Two-electron density-matrix bounds for triplet MoO₂, (12e, 10o)

The model geometry, chosen for the triplet, is C2v, with these bond lengths in Å: each Mo–O 1.70. Angle: O1–Mo–O2 113°. H is the Coulomb Hamiltonian of 12 electrons in the 10 natural orbitals of a ³B₁ CASSCF/def2-SVP (core potential on Mo) solution, with 9 inner orbitals (4 a₁, 1 b₁, 4 b₂) kept full. This finite model is defined by its integrals in double precision, and its lower bounds say nothing about the continuum.

Orbitals (C2v labels; main atomic weights):
1 (a₁): σ(Mo–O); O 2p 77%, Mo 4d 21%
2 (a₂): π(Mo–O); O 2p 64%, Mo 4d 36%
3 (b₁): π(Mo–O); O 2p 81%, Mo 4d 18%
4 (b₂): mixed; O 2p 75%, Mo 4d 23%
5 (a₁): π(Mo–O); O 2p 75%, Mo 4d 24%
6 (b₁): π*(Mo–O); Mo 4d 80%, O 2p 16%
7 (a₁): on Mo; Mo 4d 60%, Mo 5s 28%
8 (a₂): π*(Mo–O); Mo 4d 63%, O 2p 36%
9 (a₁): π*(Mo–O); Mo 4d 61%, O 2p 30%
10 (b₂): σ*(Mo–O); Mo 4d 53%, O 2p 34%

The determinant Φ with occupations |2222211000⟩ and unpaired spins up lies at −217.0506 hartree. E is H's lowest triplet eigenvalue, in millihartree (mEh) from there, and −E will be called the correlation energy. How closely does each positivity condition bound E, and what does it forbid?

Energy bounds are rounded outwards (lower ones down, upper ones up). The gaps and percentages that follow come from the printed numbers, and are rounded down where marked ≥.

⟨H⟩ is linear in the one- and two-electron density matrices (the moments), so its minimum under conditions that every state obeys is a lower bound, here certified in interval arithmetic. The minimizing moments are called the optimum. With annihilators a, occupations n = a†a and their total N, ⟨B†B⟩ ≥ 0 for any linear combination B of monomials aa (D), a†a† (Q) or a†a (G). For aaa (T1) or a†aa (T2), the three-electron terms cancel in ⟨B†B + BB†⟩ ≥ 0. T2′ is ⟨B†B + CC†⟩ ≥ 0, where C is of type a†aa and B adds single annihilators to it. The moments are averaged over the triplet (Ψ's below, too), and obey the sum rules ⟨S²⟩ = 2 and ⟨X(N − 12)⟩ = 0 for X = 1 or a†a. So the 12 electrons form 20 singlet and 46 triplet pairs, and the 8 holes 9 and 19. The 722 distinct moments fill blocks of these sizes.
operators | A₁ | A₂ | B₁ | B₂
D, Q, spin 0 | 19 | 12 | 12 | 12
D, Q, spin 1 | 9 | 12 | 12 | 12
G, spin 0 | 28 | 24 | 24 | 24
G, spin 1 | 28 | 24 | 24 | 24
T1, spin 1/2 | 84 | 82 | 82 | 82
T1, spin 3/2 | 24 | 32 | 32 | 32
T2, spin 1/2 | 256 | 248 | 248 | 248
T2, spin 3/2 | 108 | 114 | 114 | 114

H couples Φ by V = 150 mEh to a function with occupations |2221111011⟩ that lies Δ = 1069 above it, so those two alone reach about Δ/2 − √(V² + Δ²/4) = −21. Full CI (5,220 ³B₁ functions) gives a state Ψ with the leading weights |2222211000⟩ 0.866, |2221111011⟩ 0.014, |2211211110⟩ 0.011, |2212111101⟩ 0.0096, |2121211101⟩ 0.0084, |2122111110⟩ 0.0083 and occupations 1.986, 1.946, 1.943, 1.928, 1.924, 1.014, 1.003, 0.097, 0.085, 0.074. Ψ proves E ≤ −164.66 and is numerically exact, so a lower bound's gap to that is its own slack. Among cheaper upper bounds, CISD (215 functions) gives −140, CISDT (1,135 functions) gives −155.2 and CISDTQ (2,931 functions) gives −163.04, with excitations counted by orbital occupations.

In the ladder, Pauli caps each spin orbital at one electron. An eigenvalue is the least value of a condition's mean square over B with coefficients of norm 1, and the last column has those below −10⁻⁵ of the next two conditions, at each optimum.
conditions | E ≥ | gap | gap over −E | seconds | eigenvalues
D | −12979 | 12814.34 | 7782% | 0.7 | Q −5.0, G −30
D+Pauli | −9478 | 9313.34 | 5656% | 0.9 | Q −1.0, G −10
DQ | −1042 | 877.34 | 533% | 1.1 | G −2.1, T1 −0.42
DG | −214.0 | 49.34 | 30% | 1.2 | Q −0.12, T1 −0.10
DQG | −192.7 | 28.04 | 17% | 1.5 | T1 −0.026, T2 −0.033
DQG+T1 | −182.50 | 17.84 | 11% | 3.4 | T2 −0.011, T2′ −0.019
DQG+T2 | −173.78 | 9.12 | 5.5% | 19 | T1 −0.00080, T2′ −0.0052
DQG+T1+T2 | −173.70 | 9.04 | 5.5% | 19 | T2′ −0.0051
DQG+T1+T2′ | −167.96 | 3.30 | 2.0% | 16 | –

D alone lets orbital 4 [mixed] hold 4.58 electrons, and Pauli closes 27% of the D gap.

The D+Pauli optimum violates Q, for example on orbital 3 [π(Mo–O)]. For B = a†₃↑a†₃↓, B†B = (1−n₃↑)(1−n₃↓) = 1 − n₃↑ − n₃↓ + n₃↑n₃↓ has the mean 0.007 in Ψ, but −0.999 in that optimum. In all, Q closes 91% of the D+Pauli gap. Imposing this inequality alone gains next to nothing.

The DQ optimum violates G, for example on orbitals 4 [mixed], 6 [π*(Mo–O)] and 10 [σ*(Mo–O)]. Take B₁ = a†₆↑a₄↓ and B₂ = a†₆↑a₁₀↓.
rounded mean of | Ψ | DQ
B₁†B₁ = n₄↓(1−n₆↑) = n₄↓ − n₄↓n₆↑ | 0.476 | 0.166
B₂†B₂ = (1−n₆↑)n₁₀↓ = n₁₀↓ − n₆↑n₁₀↓ | 0.018 | −0.100
B₁†B₂ = (1 − n₆↑)a†₄↓a₁₀↓ | 0.008 | 0.403
The last column's −0.100 for B₂ is already impossible, and the cross term makes it worse. For B = B₁ − B₂, ⟨B†B⟩ = 0.166 − 0.100 − 2×0.403 = −0.740, against 0.478 in Ψ. In all, G closes 97% of the DQ gap. Imposing this 2×2 block alone gives E ≥ −1039, or 0.4% of the gain from G. All of G on these 3 orbitals gives E ≥ −1035, or 0.8% of that gain.

The DG optimum violates Q, for example on orbitals 3 [π(Mo–O)] and 7 [on Mo]. Take B₁ = a†₃↑a†₃↓ and B₂ = a†₇↑a†₇↓.
rounded mean of | Ψ | DG
B₁†B₁ = (1−n₃↑)(1−n₃↓) = 1 − n₃↑ − n₃↓ + n₃↑n₃↓ | 0.007 | 0.001
B₂†B₂ = (1−n₇↑)(1−n₇↓) = 1 − n₇↑ − n₇↓ + n₇↑n₇↓ | 0.002 | −0.002
B₁†B₂ = a₃↓a₃↑a†₇↑a†₇↓ = a†₇↑a†₇↓a₃↓a₃↑ | 0.000 | −0.043
The last column's −0.002 for B₂ is already impossible, and the cross term makes it worse. For B = B₁ + B₂, ⟨B†B⟩ = 0.001 − 0.002 − 2×0.043 = −0.087, against 0.009 in Ψ. In all, Q closes 43% of the DG gap. Imposing this 2×2 block alone gains next to nothing. All of Q on these 2 orbitals gains next to nothing.

The DQG optimum violates T1, for example on orbitals 3 [π(Mo–O)] and 6, 9 [π*(Mo–O)]. Take B₁ = a₉↑a₆↑a₃↓ and B₂ = a₉↑a₆↓a₆↑ (braces are anticommutators).
rounded mean of | Ψ | DQG
{B₁†, B₁} = n₃↓n₆↑n₉↑ + (1−n₃↓)(1−n₆↑)(1−n₉↑) = 1 − n₃↓ − n₆↑ − n₉↑ + n₃↓n₆↑ + n₃↓n₉↑ + n₆↑n₉↑ | 0.027 | 0.025
{B₂†, B₂} = n₆↑n₆↓n₉↑ + (1−n₆↑)(1−n₆↓)(1−n₉↑) | 0.010 | −0.002
{B₁†, B₂} = −[n₆↑n₉↑ − (1−n₆↑)(1−n₉↑)]a†₃↓a₆↓ = (1 − n₆↑ − n₉↑)a†₃↓a₆↓ | 0.007 | 0.014
The last column's −0.002 for B₂ is already impossible, and the cross term makes it worse. For B = B₁ − 2B₂, ⟨B†B + BB†⟩ = 0.025 − 4×0.002 − 4×0.014 = −0.039, against 0.039 in Ψ. In all, T1 closes 36% of the DQG gap. Imposing this 2×2 block alone gains next to nothing. All of T1 on these 3 orbitals gains next to nothing.

The DQG optimum violates T2, for example on orbitals 3 [π(Mo–O)], 4 [mixed] and 6 [π*(Mo–O)]. Take B₁ = a†₄↓a₆↓a₃↑ and B₂ = a†₄↓a₆↓a₆↑.
rounded mean of | Ψ | DQG
{B₁†, B₁} = n₃↑(1−n₄↓)n₆↓ + (1−n₃↑)n₄↓(1−n₆↓) = n₄↓ − n₃↑n₄↓ + n₃↑n₆↓ − n₄↓n₆↓ | 0.0246 | 0.0261
{B₂†, B₂} = (1−n₄↓)n₆↑n₆↓ + n₄↓(1−n₆↑)(1−n₆↓) | 0.0087 | 0.0016
{B₁†, B₂} = [(1−n₄↓)n₆↓ − n₄↓(1−n₆↓)]a†₃↑a₆↑ = −(n₄↓ − n₆↓)a†₃↑a₆↑ | −0.0063 | −0.0126
In the last column the cross term's size exceeds the Cauchy–Schwarz limit √(0.0261×0.0016) = 0.0065. For B = B₁ + 2B₂, ⟨B†B + BB†⟩ = 0.0261 + 4×0.0016 − 4×0.0126 = −0.0179, against 0.0342 in Ψ. In all, T2 closes 67% of the DQG gap. Imposing this 2×2 block alone gains next to nothing. All of T2 on these 3 orbitals gains next to nothing.

The DQG+T1 optimum violates T2, for example on orbitals 2, 3 [π(Mo–O)] and 6, 8 [π*(Mo–O)]. Take B₁ = a†₈↓a₈↑a₆↑, B₂ = a†₂↓a₈↑a₃↑ and B₃ = a†₃↓a₈↑a₂↑.
rounded mean of | Ψ | DQG+T1
{B₁†, B₁} = n₆↑n₈↑(1−n₈↓) + (1−n₆↑)(1−n₈↑)n₈↓ = n₈↓ + n₆↑n₈↑ − n₆↑n₈↓ − n₈↑n₈↓ | 0.0295 | 0.0223
{B₂†, B₂} = (1−n₂↓)n₃↑n₈↑ + n₂↓(1−n₃↑)(1−n₈↑) | 0.0136 | 0.0140
{B₃†, B₃} = n₂↑(1−n₃↓)n₈↑ + (1−n₂↑)n₃↓(1−n₈↑) | 0.0110 | 0.0097
{B₁†, B₂} = [n₈↑ + (1−n₈↑)]a†₂↓a†₆↑a₈↓a₃↑ = a†₂↓a†₆↑a₈↓a₃↑ | 0.0038 | 0.0058
{B₁†, B₃} = [n₈↑ + (1−n₈↑)]a†₃↓a†₆↑a₈↓a₂↑ = a†₃↓a†₆↑a₈↓a₂↑ | 0.0025 | 0.0034
{B₂†, B₃} = −[n₈↑ + (1−n₈↑)]a†₃↑a†₃↓a₂↓a₂↑ = −a†₃↑a†₃↓a₂↓a₂↑ | −0.0069 | −0.0119
For B = B₁ − 2B₂ − 2B₃, the last column gives ⟨B†B + BB†⟩ = 0.0223 + 4×0.0140 + 4×0.0097 − 4×0.0058 − 4×0.0034 − 8×0.0119 = −0.0149, against 0.0475 in Ψ. In all, T2 closes 49% of the DQG+T1 gap. Imposing this 3×3 block alone gives E ≥ −182.45, or 0.6% of the gain from T2. All of T2 on these 4 orbitals gives E ≥ −182.33, or 1.9% of that gain.

T2′ closes 63% of the DQG+T1+T2 gap. Its eigenvalue −0.0051 at that optimum belongs to B = 0.81 a₈↑ + 0.13 a†₄↓a₈↓a₄↑ − 0.13 a†₃↓a₃↑a₂↓ + 0.12 a†₅↓a₈↓a₅↑ + 0.12 a†₂↓a₃↓a₃↑ + …

The optima's moments, here and above, are uncertified. In this selection, n with no arrow counts both spins, and S is an orbital's spin.
rounded mean of | Ψ | DQG+T1+T2′ | DQG+T1 | DQG | DQ
n₁ | 1.986 | 1.986 | 1.981 | 1.981 | 1.568
n₂ | 1.946 | 1.941 | 1.931 | 1.924 | 1.462
n₃ | 1.943 | 1.938 | 1.930 | 1.920 | 1.430
n₄ | 1.928 | 1.924 | 1.919 | 1.918 | 1.527
n₅ | 1.924 | 1.919 | 1.913 | 1.906 | 1.535
n₆ | 1.014 | 1.012 | 1.016 | 1.028 | 0.963
n₇ | 1.003 | 1.005 | 1.017 | 1.023 | 1.638
n₈ | 0.097 | 0.106 | 0.105 | 0.105 | 0.591
n₉ | 0.085 | 0.091 | 0.105 | 0.108 | 0.715
n₁₀ | 0.074 | 0.079 | 0.082 | 0.087 | 0.571
a†₈↑a†₈↓a₂↓a₂↑ | −0.083 | −0.086 | −0.107 | −0.113 | −0.190
a†₉↑a†₉↓a₅↓a₅↑ | −0.077 | −0.081 | −0.094 | −0.104 | −0.141
a†₈↑a†₈↓a₃↓a₃↑ | −0.073 | −0.074 | −0.092 | −0.090 | −0.143
S₆·S₇ | 0.241 | 0.240 | 0.236 | 0.234 | −0.001
S₃·S₈ | −0.017 | −0.017 | −0.018 | −0.020 | 0.000

So −167.96 ≤ E ≤ −164.66. CISD provably holds at least 140/192.7 ≥ 72.6% of the correlation energy by DQG, and 140/167.96 ≥ 83.3% by DQG+T1+T2′.